Heat-bath dynamics of a solid-on-solid interface between two walls

Each site of an infinite chain has a height from 0 to 4. There may be no step of size 3 and no step of size 4. A configuration's weight has a factor 1/2 for each step of size 2 and 2 for each site of height 0. At rate 1 each site is redrawn given all the others. Bound the generator's gap Δ in equilibrium.

All bounds are rounded outwards (lower ones down, upper ones up). The percentage width comes from the printed bounds, as does the percentage after “at least”, which is rounded down.

Minus the generator is H = Σhᵢ, with projectors hᵢ = 1 − (conditional average over site i). In each context, with a dot for that site, the odds of 0:1:2:3:4 are
8:4:1:0:0 in 0·0
4:2:1:0:0 in 0·1 1·0
2:2:1:0:0 in 0·2 2·0
0:1:1:0:0 in 0·3 3·0
8:4:4:1:0 in 1·1
2:2:2:1:0 in 1·2 2·1
0:1:2:1:0 in 1·3 3·1
0:0:1:1:0 in 1·4 4·1
2:4:4:4:1 in 2·2
0:1:2:2:1 in 2·3 3·2
0:0:1:2:1 in 2·4 4·2
0:1:4:4:4 in 3·3
0:0:1:2:2 in 3·4 4·3
0:0:1:4:4 in 4·4
Elsewhere its value is forced.
The moves connect all fillings of 2 or more sites, so only constants are invariant.

Path coupling gives Δ ≥ κ if a one-site difference between two copies always heals faster, by κ, than it spreads. The same update rule extends to forbidden configurations, so the copies may pass through those. The difference heals at rate 1, and spreads at the total variation by which it shifts a neighbour's law. When the site beyond is 0, 1, 2, 3, 4, that is:
difference | either side | worst total
0/1 | 6/91, 18/119, 8/35, 1/4, 1/2 | 1
0/2 | 14/65, 2/7, 2/5, 1/2, 3/4 | 3/2
0/3 | 8/13, 17/28, 19/30, 8/13, 4/5 | 8/5
0/4 | 12/13, 6/7, 4/5, 4/5, 8/9 | 24/13
1/2 | 6/35, 22/119, 4/21, 1/4, 1/4 | 1/2
1/3 | 4/7, 8/17, 17/42, 19/52, 2/5 | 8/7
1/4 | 6/7, 12/17, 17/28, 11/20, 4/9 | 12/7
2/3 | 2/5, 9/28, 7/30, 11/78, 3/20 | 4/5
2/4 | 4/5, 4/7, 5/12, 3/10, 7/36 | 8/5
3/4 | 1/2, 1/4, 1/4, 12/65, 4/45 | 1
So κ = 1 − 24/13 = −11/13, which fails.

H² is H plus anticommutators, and only nearby ones can be negative. They obey {hᵢ,hⱼ} ≥ −c(hᵢ + hⱼ), with c the largest canonical correlation below 1 between the two sites, given the rest. The leading cases, one for each nonzero value:
context | joint weights | c²
0··2 | [[16,16,8,0,0], [8,8,8,4,0], [2,4,4,4,1], [0,0,0,0,0], [0,0,0,0,0]] | 477750x² − 101125x + 1938 = 0, x = 0.190
0··3 | [[0,4,4,0,0], [0,2,4,2,0], [0,1,2,2,1], [0,0,0,0,0], [0,0,0,0,0]] | 840x² − 257x + 11 = 0, x = 0.254
0··4 | [[0,0,2,0,0], [0,0,2,2,0], [0,0,1,2,1], [0,0,0,0,0], [0,0,0,0,0]] | 40x² − 16x + 1 = 0, x = (4 + √6)/20
1··1 | [[16,8,4,0,0], [8,4,4,1,0], [4,4,4,2,0], [0,1,2,1,0], [0,0,0,0,0]] | 0.180
1··2 | [[8,8,4,0,0], [4,4,4,2,0], [2,4,4,4,1], [0,1,2,2,1], [0,0,0,0,0]] | 0.269
1··3 | [[0,8,8,0,0], [0,4,8,4,0], [0,4,8,8,4], [0,1,4,4,4], [0,0,0,0,0]] | 99008x³ − 30300x² + 1077x − 3 = 0, x = 0.265
1··4 | [[0,0,2,0,0], [0,0,2,2,0], [0,0,2,4,2], [0,0,1,2,2], [0,0,0,0,0]] | 2240x² − 736x + 35 = 0, x = (46 + 9√11)/280
2··2 | [[4,4,2,0,0], [4,4,4,2,0], [2,4,4,4,1], [0,2,4,4,2], [0,0,1,2,1]] | 0.323
2··3 | [[0,2,2,0,0], [0,2,4,2,0], [0,2,4,4,2], [0,1,4,4,4], [0,0,1,2,2]] | 0.248
2··4 | [[0,0,2,0,0], [0,0,4,4,0], [0,0,4,8,4], [0,0,4,8,8], [0,0,1,4,4]] | 129600x² − 29172x + 827 = 0, x = 0.192
So c ≤ 0.569: H² ≥ (1 − 2c)H has coefficient −0.138 and fails.

The transfer matrix on 0, 1, 2, 3, 4 is [[4,2,1,0,0], [4,2,2,1,0], [2,2,2,2,1], [0,1,2,2,2], [0,0,1,2,2]]/2. From 16x⁵ − 96x⁴ + 128x³ + 24x² − 21x − 4 = 0 its top eigenvalue is 3.838, with left vector (1, 0.6281, 0.5820, 0.4017, 0.2441) and right (1, 1.256, 1.164, 0.8034, 0.4881). Unrounded, these give P(0) = 0.344, P(1) = 0.271, P(2) = 0.233, P(3) = 0.111, P(4) = 0.0410.

Upper bounds. A test function Σₓe^(ikx)uₓ gives Δ ≤ f/S, its Dirichlet form over its variance, per site. Below, [w] is 1 where the string w occurs and 0 elsewhere. For u = [0] at k = 0, f sums probability × rate × |change|² over one direction of each move that contributes: 0(1→0)0 0.04668 × 8/13 × 1; 0(1→0)1 0.02932 × 4/7 × 1; 0(1→0)2 0.02717 × 2/5 × 1; 0(2→0)0 0.01167 × 8/13 × 1; 0(2→0)1 0.01466 × 4/7 × 1; 0(2→0)2 0.01358 × 2/5 × 1; 1(1→0)0 0.02932 × 4/7 × 1; 1(1→0)1 0.01842 × 8/17 × 1; 1(1→0)2 0.01706 × 2/7 × 1; 1(2→0)0 0.01466 × 4/7 × 1; 1(2→0)1 0.01842 × 8/17 × 1; 1(2→0)2 0.01706 × 2/7 × 1; 1(3→0)1 0.004604 × 8/17 × 1; 1(3→0)2 0.008532 × 2/7 × 1; 2(1→0)0 0.02717 × 2/5 × 1; 2(1→0)1 0.01706 × 2/7 × 1; 2(1→0)2 0.01581 × 2/15 × 1; 2(2→0)0 0.01358 × 2/5 × 1; 2(2→0)1 0.01706 × 2/7 × 1; 2(2→0)2 0.01581 × 2/15 × 1; 2(3→0)1 0.008532 × 2/7 × 1; 2(3→0)2 0.01581 × 2/15 × 1; 2(4→0)2 0.003953 × 2/15 × 1. S is the Fourier sum of the covariances at all distances, and both come from unrounded values. The best few distinct bounds from each length of string, with k the best multiple of π/2 or π/3 for each u:
u | mean | covariance at distance 0, 1, … | k | S | f | Δ ≤
height | 1.23 | 1.33, 0.747, 0.430 | 0 | 4.865 | 0.6707 | 0.138
[0] | 0.344 | 0.226, 0.0609, 0.0335 | 0 | 0.5022 | 0.1695 | 0.338
[0] − [3] | 0.233 | 0.401, 0.154, 0.0844 | 0 | 1.10 | 0.264 | 0.240
[0] − [4] | 0.303 | 0.293, 0.0981, 0.0605 | 0 | 0.7732 | 0.2006 | 0.260
[00] | 0.179 | 0.147, 0.0613, 0.0165 | 0 | 0.3447 | 0.2265 | 0.658
[34] | 0.0176 | 0.0173, −0.000308, 0.000884 | 0 | 0.02066 | 0.01824 | 0.883
Optimizing u on 2, 3, 4 sites (14, 56, 220 parameters, 0.1 s) gives Δ ≤ 0.127, 0.123, 0.122 at k = 0.

Lower bounds. Let εₘ be the least nonzero level of m consecutive terms with the worst fixed boundary. Terms more than 1 apart commute, so their products are ≥ 0, and ‖h‖ ≤ 1. Squaring the block and adding its translates, as Knabe did, then gives Δ ≥ (mεₘ − 1)/(m − 1), which no length below makes positive. Gosset and Mozgunov's weights j(m + 1 − j) on the terms give (25/21)(ε₄ − 1/5) at m = 4. A semidefinite program also finds a γ for which H² − γH splits into positive m-term pieces and positive distant products, so Δ ≥ γ.
m | largest matrix | εₘ ≥ | that boundary | Gosset–Mozgunov | unknowns in the program | γ | seconds
2 | 19 | 0.4319 | 2…2 | none | 86 | fails (≈ −0.074) | 0.07
3 | 75 | 0.2786 | 2…2 | none | 1719 | 0.0535 | 2
4 | 295 | 0.2169 | 2…2 | 0.0201 | – | not run | 0.3

So 0.0535 ≤ Δ ≤ 0.122, a width of 56% of the upper bound. The level ε₄ exceeds Δ by at least 77%.